Lowest level of a decomino with free and attractive walls

· · · A ·
· · B C ·
· D E F G
H I J · ·

In the union of these 10 unit squares, a particle has the energy ∫|∇ψ|² + ∮αψ², so that ∂ψ/∂n + αψ = 0 on the boundary. Here α = −0.5 along the left of B; and α = 0 (free, or Neumann) on every other wall. Bound the lowest eigenvalue λ, in the continuum. Which shared edges matter most to the lower bound?

Bounds are rounded outwards (lower ones down, upper ones up). Gaps and losses come from the printed bounds.

A constant ψ gives λ ≤ (−0.5×1)/10 = −1/20. Along a straight run of squares, the energy per unit probability is at least the lowest level of an interval with the same length and end coefficients.

direction | runs | length | α at the ends | level ≥
along x | A | 1 | 0, 0 | 0
along x | BC | 2 | −0.5, 0 | −0.3599
along x | DEFG | 4 | 0, 0 | 0
along x | HIJ | 3 | 0, 0 | 0
along y | ACF, BEJ | 3 | 0, 0 | 0
along y | DI | 2 | 0, 0 | 0
along y | G, H | 1 | 0, 0 | 0

No square's two runs are cheaper than B's, so slicing gives λ ≥ −0.3599.

From above, try a piecewise bilinear ψ with these corner values:

 ·  ·  · 12 12  ·
 ·  · 20 13 12  ·
 · 12 15 13 12 11
11 12 12 12 12 12
11 11 12 12  ·  ·

Summed over A to J, ∫|∇ψ|² = (4 + 184 + 6 + 36 + 34 + 4 + 4 + 4 + 4 + 0)/6 = 140/3 and ∫ψ² = (5404 + 8458 + 5628 + 5868 + 6100 + 5404 + 4972 + 4558 + 4972 + 5184)/36 = 14137/9. The integral of ψ² is 925/3 where α = −0.5. So λ ≤ −1935/28274 ≤ −0.06843.

Hersch's method gives each shared edge its own number p, and adds p∫ψ² over that edge to the energy on one side and −p∫ψ² on the other, which changes nothing in total. Each square then separates into intervals with these Robin coefficients at their ends (α at walls), and λ is at least the lowest square's level. The table gives each interval's two coefficients and its ground state, with rounded constants and coordinates measured within the square, and adds up the exact levels, each rounded down.

square | x ends: ground state | y ends: ground state | level ≥
A | (0, 0): 1 | (−0.082, 0): cosh(0.290(1−y)) | −0.0843
B | (−0.5, 0.23): cosh(0.650(1−x) + 0.37) | (0.381, 0): cos(0.581(1−y)) | −0.4220 + 0.3371 = −0.0849
C | (−0.23, 0): cosh(0.499(1−x)) | (0.084, 0.082): cos(0.405y − 0.20) | −0.2488 + 0.1637 = −0.0851
D | (0, −0.187): cosh(0.446x) | (0.119, 0): cos(0.338(1−y)) | −0.1993 + 0.1144 = −0.0849
E | (0.187, 0.074): cos(0.502x − 0.36) | (0.118, −0.381): cosh(0.580y + 0.21) | 0.2524 − 0.3369 = −0.0845
F | (−0.074, 0.082): sin(0.0439(1−x) + 0.49) | (0, −0.084): cosh(0.294y) | 0.0019 − 0.0865 = −0.0846
G | (−0.082, 0): cosh(0.290(1−x)) | (0, 0): 1 | −0.0843
H | (0, −0.082): cosh(0.290x) | (0, 0): 1 | −0.0843
I | (0.082, −0.039): cos(0.198x − 0.39) | (0, −0.119): cosh(0.352y) | 0.0392 − 0.1239 = −0.0847
J | (0.039, 0): cos(0.196(1−x)) | (0, −0.118): cosh(0.350y) | 0.0384 − 0.1228 = −0.0844

Hence λ ≥ −0.0851, set by C. Subdividing tightens this. Each row below uses the optimal p on its grid for the lower bound, and Rayleigh–Ritz with piecewise biquadratic functions for the upper one. Graded parts grow as 1:3:5:… from both ends.

parts per side | numbers p | functions | lower | upper | gap/(−upper) | time
1 | 11 | 59 | −0.0846 | −0.0764 | 11% | 7 ms
2 equal | 62 | 197 | −0.0806 | −0.0772 | 4.4% | 20 ms
4 graded | 284 | 713 | −0.07865 | −0.07772 | 1.2% | 30 ms
8 graded | 1208 | 2705 | −0.07805 | −0.07780 | 0.32% | 0.1 s
16 graded | 4976 | 10529 | −0.077883 | −0.077819 | 0.082% | 0.4 s

The undivided squares give −0.0846 with optimal p. Here one edge at a time is held at p = 0, a plain Neumann cut, and the others are re-optimized.

edge | size of its best p | λ ≥ | loss
B–E | 0.38 | −0.1603 | 0.0757
B–C | 0.23 | −0.1034 | 0.0188
A–C | 0.08 | −0.0952 | 0.0106
F–G | 0.08 | −0.0936 | 0.0090
D–E | 0.19 | −0.0930 | 0.0084
H–I | 0.08 | −0.0912 | 0.0066
E–J or D–I | 0.12 | −0.0874 | 0.0028
C–F | 0.08 | −0.0864 | 0.0018
E–F | 0.07 | −0.0860 | 0.0014
I–J | 0.04 | −0.0849 | 0.0003